Rabi model: lowest level of a sector

A doublet (σz = ±1, σ₊ = σ₋† = |↑⟩⟨↓|) couples to an untruncated oscillator a. In units of a's quantum,
H = a†a + 2.5σz + 0.4(a + a†)(σ₊ + σ₋).
Enclose the lowest energy E among the states that H connects to |0,↑⟩ (no quanta).

Bounds are rounded outwards (lower ones down, upper ones up). Gaps, misses and percentage errors come from the printed numbers.

aσ₋ annihilates |0,↑⟩, and a†σ₋ and a†σ₊ alternately generate |0,↑⟩, |1,↓⟩, |2,↑⟩, |3,↓⟩, |4,↑⟩, …. In this chain d(n) = ⟨n|H|n⟩ and β(n) = ⟨n−1|H|n⟩², counting sites from 0.
|2j,↑⟩: d(2j) = 2j + 2.5, β(2j) = 0.16(2j).
|2j+1,↓⟩: d(2j+1) = (2j+1) − 2.5 = 2j − 1.5, β(2j+1) = 0.16(2j+1).
Thus d = 2.5, −1.5, 4.5, 0.5, 6.5, 2.5, 8.5, 4.5, … and β = 0, 0.16, 0.32, 0.48, 0.64, 0.8, 0.96, 1.12, ….

For any weight q > 0, a link can lower the energy by at most qψ(n)² + (β/q)ψ(n−1)², by a completed square. So H ≥ diag R, with R(n) = d(n) − q(n) − β(n+1)/q(n+1) and q(0) = 0. The weights q(2j) = 2j and q(2j+1) = 0.04(2j+1) give
R(2j) = 2j + 2.5 − 2j − 4 = −1.5,
R(2j+1) = 2j − 1.5 − 0.04(2j+1) − 0.16 = 1.92j − 1.7.
So R = −1.5, −1.7, −1.5, 0.22, −1.5, … and E ≥ R(1) = −1.7.

Now keep sites 0 to 3 exact. For the tail, q(2j) = 0.8(2j) and q(2j+1) = 0.625(2j+1) give
R(2j) = 2j + 2.5 − 0.8(2j) − 0.256 = 0.4j + 2.244,
R(2j+1) = 2j − 1.5 − 0.625(2j+1) − 0.2 = 0.75j − 2.325.
Beyond site 3, R(n) ≥ R(5) = −0.825 ≥ x = −1.5939, so there the pivots of H − x, eliminated inwards by p(n) = d(n) − x − β(n+1)/p(n+1), are at least q(n). From q(4) = 3.2, rounding down:
p(3): 2.0939 − 0.64/3.2 → 1.8939
p(2): 6.0939 − 0.48/1.8939 → 5.8404
p(1): 0.0939 − 0.32/5.8404 → 0.0391
p(0): 4.0939 − 0.16/0.0391 → 0.0018
All are positive, so E ≥ −1.5939. The state ψ = (10, −100, 10, −3) has Σψ² = 10209 and Σdψ² = 250 − 15000 + 450 + 4.5 = −14295.5, and the links subtract 2(1000√0.16 + 1000√0.32 + 30√0.48) ≥ 1972.9, so ⟨H⟩ ≤ (−14295.5 − 1972.9)/10209 ≤ −1.5935.

The coupling lowers the level by S = d(1) − E ≈ 0.0937. Each row is a separate certificate, whose pivots keep more digits than the worked ones.
last site kept | lower (pivots) | upper (chain cut there) | gap/S | time
1 | −1.74 | −1.53 | 2.2 | 3 ms
2 | −1.5939 | −1.5916 | 0.025 | 3 ms
3 | −1.59388 | −1.59365 | 0.0025 | 2 ms
4 | −1.5937366 | −1.5937337 | 3.1e-5 | 3 ms
5 | −1.59373602 | −1.59373590 | 1.3e-6 | 3 ms
6 | −1.5937359562 | −1.5937359547 | 1.6e-8 | 4 ms

The bound −1.7 misses by 113% of S, of which 5.4% is ⟨R⟩ − R(1) and 94.6% the dropped squares. Uncertified, ⟨a†a⟩ ≈ 1.00 and ⟨σz⟩ ≈ −0.963.

Second-order perturbation theory about site 1 gives −1.5 − 0.16/4 − 0.32/6 ≈ −1.59333, which is too high by 0.43% of S. Without the even links (rotating-wave approximation) the lowest level is in the pair |0,↑⟩, |1,↓⟩, at 0.5 − √(2² + 0.16) ≈ −1.5396, which is too high by 58% of S.

With the couplings scaled by λ, new round weights, and the miss and S taken from each row's upper bound:
λ | bound from the least R | E | its miss/S
0.25 | −1.51250 | [−1.50584, −1.50583] | 114%
0.5 | −1.5500 | [−1.5234, −1.5233] | 115%
1.5 | −1.950 | [−1.713, −1.712] | 112%
2 | −2.300 | [−1.882, −1.881] | 110%
3 | −3.240 | [−2.393, −2.392] | 95%